How strongly can an electron–hole liquid bind?

Electrons of charge −1 and principal masses 1, 1 and 2 neutralize holes of charge 1 and principal masses 4, 4 and 40, in three dimensions, with Coulomb forces, in Hartree units. Both are fermions, whose numbers of flavours (spins and valleys, electrons first) are (4, 8), (6, 4), (8, 2), (8, 8) or (12, 1). We bound e, the least energy per hole over all numbers of particles.

The ratios of lower to upper bounds come from the printed numbers, and are rounded up.

Freeze one species, and let the other, with ν flavours and density ρ, move among them. By the Lieb–Thirring inequality its kinetic energy is at least K∫ρ^(5/3), with K = 0.3(6π²/(1.456ν))^(2/3)/m, where the geometric mean mass m is 1.26 for electrons and 8.618 for holes. Each step is rounded to the safe side.

Baxter's inequality bounds the whole Coulomb energy by −pΣ1/Dᵢ, Dᵢ being a moving particle's distance to the nearest frozen one, and p = 3. Add and subtract μ for each moving particle. Minimizing over ρ, the well (p/r − μ)₊ around each frozen particle costs at most w/√μ, with w = (π²/2)(0.6/K)^(3/2)p³. So e ≥ −μ − w/√μ.

Flavours | (4, 8) | (6, 4) | (8, 2) | (8, 8) | (12, 1)
electrons move: K | 1.117 | 0.8527 | 0.7039 | 0.7039 | 0.5372
w | 52.46 | 78.65 | 104.9 | 104.9 | 157.3
best μ | 8.83 | 11.6 | 14.0 | 14.0 | 18.4
e ≥ | −26.5 | −34.7 | −42.1 | −42.1 | −55.1
holes move: K | 0.1029 | 0.1633 | 0.2593 | 0.1029 | 0.4116
w | 1877 | 938.4 | 469.0 | 1877 | 234.6
best μ | 95.9 | 60.4 | 38.0 | 95.9 | 24.0
e ≥ | −288 | −182 | −115 | −288 | −71.9

Thomas–Fermi theory keeps the screening. By Teller's theorem its molecules lie above their separate atoms. For an atom of charge z, any screened potential zχ(br)/r with χ(0) = 1 gives E ≥ −1.6π(0.6/K)^(3/2)z^(5/2)I/√b − z²bJ/2, with I = ∫χ^(5/2)dy/√y and J = ∫χ′²dy. The best b turns that into −cz^(7/3)/K.

χ(y) | I, a Beta function | J | c ≤
(1 − y)⁶, cut at 1 | B(1/2, 16) = 0.4466 | 36/11 | 2.291
(1 − y)⁷, cut at 1 | B(1/2, 37/2) = 0.4149 | 49/13 | 2.287
(1 + y)^(−1/2) | B(1/2, 3/4) = 2.396 | 1/8 | 2.365
(1 + y)^(−5) | B(1/2, 12) = 0.5170 | 25/11 | 2.237

By the Lieb–Oxford inequality, exchange and correlation gain at most 1.64∫ρ^(4/3). A share x of the kinetic energy caps that at 1.64²/(4xK) for each moving particle. So e ≥ −a/(1 − x) − s/x, which at best is −(√a + √s)², with the atoms' a = 2.237/K and s = 0.6724/K. Finally, split H = (T₁ + θV) + (T₂ + (1 − θ)V) to use both kinetic energies. Bounds −A and −B go with the coupling's square, so e ≥ −θ²A − (1 − θ)²B, or −AB/(A + B) at best.

Flavours | (4, 8) | (6, 4) | (8, 2) | (8, 8) | (12, 1)
electrons move: a | 2.003 | 2.624 | 3.179 | 3.179 | 4.165
s | 0.6020 | 0.7886 | 0.9553 | 0.9553 | 1.252
e ≥ | −4.81 | −6.29 | −7.62 | −7.62 | −9.99
holes move: a | 21.74 | 13.70 | 8.628 | 21.74 | 5.435
s | 6.535 | 4.118 | 2.594 | 6.535 | 1.634
e ≥ | −52.2 | −32.9 | −20.7 | −52.2 | −13.1
electrons' θ, by Teller | 0.92 | 0.84 | 0.73 | 0.87 | 0.57
e ≥, both, by Baxter | −24.3 | −29.2 | −30.9 | −36.8 | −31.2
e ≥, both, by Teller | −4.41 | −5.29 | −5.57 | −6.65 | −5.67

From above, distant excitons with a spherical 1s orbital and the direction-averaged reduced mass 120/121 give e ≤ −0.4958. Fermi seas at hole density n give tn^(2/3) − un^(1/3), or −u²/(4t) at best.

Flavours | (4, 8) | (6, 4) | (8, 2) | (8, 8) | (12, 1)
t, kinetic | 1.568 | 1.306 | 1.238 | 1.037 | 1.220
u, exchange | 0.9974 | 1.032 | 1.122 | 0.8777 | 1.236
e ≤, seas | −0.158 | −0.203 | −0.254 | −0.185 | −0.313
best lower/best upper | 8.90 | 10.7 | 11.3 | 13.5 | 11.5

So the matter is stable, and its binding is known to within a factor that runs from 8.90 to 13.5.